Freezing one spin at a time: a lower bound for a C₁₂H₁₀ dianion with one square and one hexagon in the Hubbard model

The neutral parent is C₁₂H₁₀, with the SMILES C=CC1=C2C(=C)C=C2C(=C)C=C1. Its 12 carbons, numbered in that order, have one π orbital each, and the 13 bonds are 1–2–3–4–5–6, 7–8–9–10, 11–12, 3–12, 4–8, 5–7 and 9–11. The Hamiltonian is H = −t Σ hᵢⱼ + U Σ nᵢ↑nᵢ↓, where hᵢⱼ = Σσ (c†ᵢσ cⱼσ + h.c.) hops along a bond. Here t = 1 and U = 6, so energies are in units of t.

We bound E₀, the lowest energy of this finite lattice model with 14 π electrons, from below using only 12×12 matrices.

Bounds are rounded outwards (lower ones down, upper ones up), unless marked “about”. Gaps and percentages come from the printed numbers.

The Hückel levels are ±2.498, ±1.704, ±1.618, ±0.886, ±0.618 and ±0.265, so 14 free electrons close a shell below a gap of 0.353. Minimizing the one-body part and the interaction separately gives about −2.65. From above, the best determinant found, with Sᶻ = 1, gives 6.005 and a Lanczos vector of spin 1 over 627,264 determinants gives E₀ ≤ 4.186, a correlation energy of 1.819.

Every multiplet has a state with seven electrons of each spin. Write H = H↑ + H↓, where H↑ has the up spins' one-body terms and half of the interaction. The down electrons don't move in H↑ (a Falicov–Kimball model), so its minimum is found by freezing them on seven atoms, raising those by 3, and filling the lowest seven levels. H↓ has the same minimum. There are 792 patterns, and all were bounded in interval arithmetic in 0.06 s. These are the lowest eight and the highest two. A bond is cut if just one of its ends holds a frozen electron.

frozen on | equivalent patterns | bonds cut | moving electrons there | energy ≥
{2, 3, 5, 8, 9, 11, 12} | 1 | 8 | 2.37 | 1.2488
{2, 3, 4, 5, 8, 9, 12} | 1 | 7 | 2.36 | 1.2809
{2, 3, 4, 5, 8, 9, 11} | 1 | 7 | 2.36 | 1.3054
{1, 2, 3, 5, 8, 9, 11} | 1 | 9 | 2.41 | 1.3093
{2, 3, 4, 5, 9, 11, 12} | 1 | 6 | 2.36 | 1.3178
{1, 3, 4, 5, 8, 9, 11} | 1 | 8 | 2.37 | 1.3315
{2, 3, 4, 7, 8, 9, 12} | 1 | 6 | 2.31 | 1.3341
{3, 5, 8, 9, 10, 11, 12} | 1 | 7 | 2.34 | 1.3432
{1, 4, 6, 7, 8, 10, 11} | 1 | 9 | 2.54 | 2.5938
{1, 4, 6, 7, 10, 11, 12} | 1 | 10 | 2.58 | 2.6184

With {2, 3, 5, 8, 9, 11, 12} frozen, the filled levels are −1.244, −0.360, −0.358, −0.192, −0.100, 1.460 and 2.042, and the next is 2.824. Before rounding, the filled levels add up to the table's first energy, so E₀ ≥ 2×1.2488 = 2.4976. That closes 75% of the distance from −2.65 to the upper bound and leaves 93% of the correlation energy.

Nothing yet makes the frozen and the moving electrons share one density, as the two spins do at Sᶻ = 0 in any multiplet. Adding Σ wᵢ(nᵢ↑ − nᵢ↓) to H↑ and subtracting it from H↓ leaves H unchanged, and keeps the halves mirror images. A moving electron now pays wᵢ and a frozen one −wᵢ. The table gives densities per spin and atom for the pattern above, each rounded on its own, and tuned values of w, with w₁ = 0.

atom | frozen | moving | trial state | w
1 | 0 | 0.94 | 0.54 | 0
2 | 1 | 0.24 | 0.55 | −0.09
3 | 1 | 0.45 | 0.61 | −0.17
4 | 0 | 0.87 | 0.61 | −0.09
5 | 1 | 0.16 | 0.61 | −0.12
6 | 0 | 0.94 | 0.56 | 0.02
7 | 0 | 0.92 | 0.60 | 0
8 | 1 | 0.28 | 0.63 | −0.1
9 | 1 | 0.43 | 0.60 | −0.18
10 | 0 | 0.97 | 0.56 | 0.04
11 | 1 | 0.42 | 0.57 | −0.08
12 | 1 | 0.40 | 0.57 | −0.08

lowest patterns now | bonds cut | filled levels' sum ≥ | Σw over the pattern | energy ≥
{3, 5, 6, 7, 10, 11, 12} | 6 | 1.2468 | −0.39 | 1.6368
{3, 5, 8, 9, 10, 11, 12} | 7 | 0.9472 | −0.69 | 1.6372
{3, 4, 6, 8, 10, 11, 12} | 7 | 1.1782 | −0.46 | 1.6382
{1, 2, 3, 5, 6, 7, 9} | 7 | 1.0992 | −0.54 | 1.6392
{1, 2, 5, 6, 8, 10, 12} | 9 | 1.3099 | −0.33 | 1.6399
{3, 5, 6, 7, 9, 10, 11} | 7 | 1.1503 | −0.49 | 1.6403

So E₀ ≥ 2×1.6368 = 3.2736, and the gap shrinks by 46%, to 50% of the correlation energy. For other U and electron numbers N the same steps give:

U | N | a lowest pattern at w = 0 | bonds cut | E₀ ≥ | with tuned w | E₀ ≤ (determinant)
−4 | 14 | {2, 4, 6, 7, 9, 10, 12} | 12 | −35.775 | −35.613 | −33.489
0.5 | 14 | {2, 3, 5, 6, 8, 9, 12} | 9 | −12.846 | −12.652 | −12.564
2 | 14 | {2, 3, 5, 8, 9, 11, 12} | 8 | −7.966 | −7.477 | −6.407
4 | 14 | {2, 3, 5, 8, 9, 11, 12} | 8 | −2.437 | −1.761 | 0.495
8 | 14 | {2, 3, 5, 8, 9, 11, 12} | 8 | 7.120 | 7.865 | 10.776
16 | 14 | {2, 3, 4, 5, 7, 8, 12} | 4 | 23.965 | 24.696 | 27.518
6 | 12 | {1, 3, 5, 8, 10, 11} | 13 | −6.557 | −6.557 | −4.132
6 | 16 | {3, 4, 5, 6, 8, 9, 11, 12} | 4 | 12.656 | 13.682 | 16.527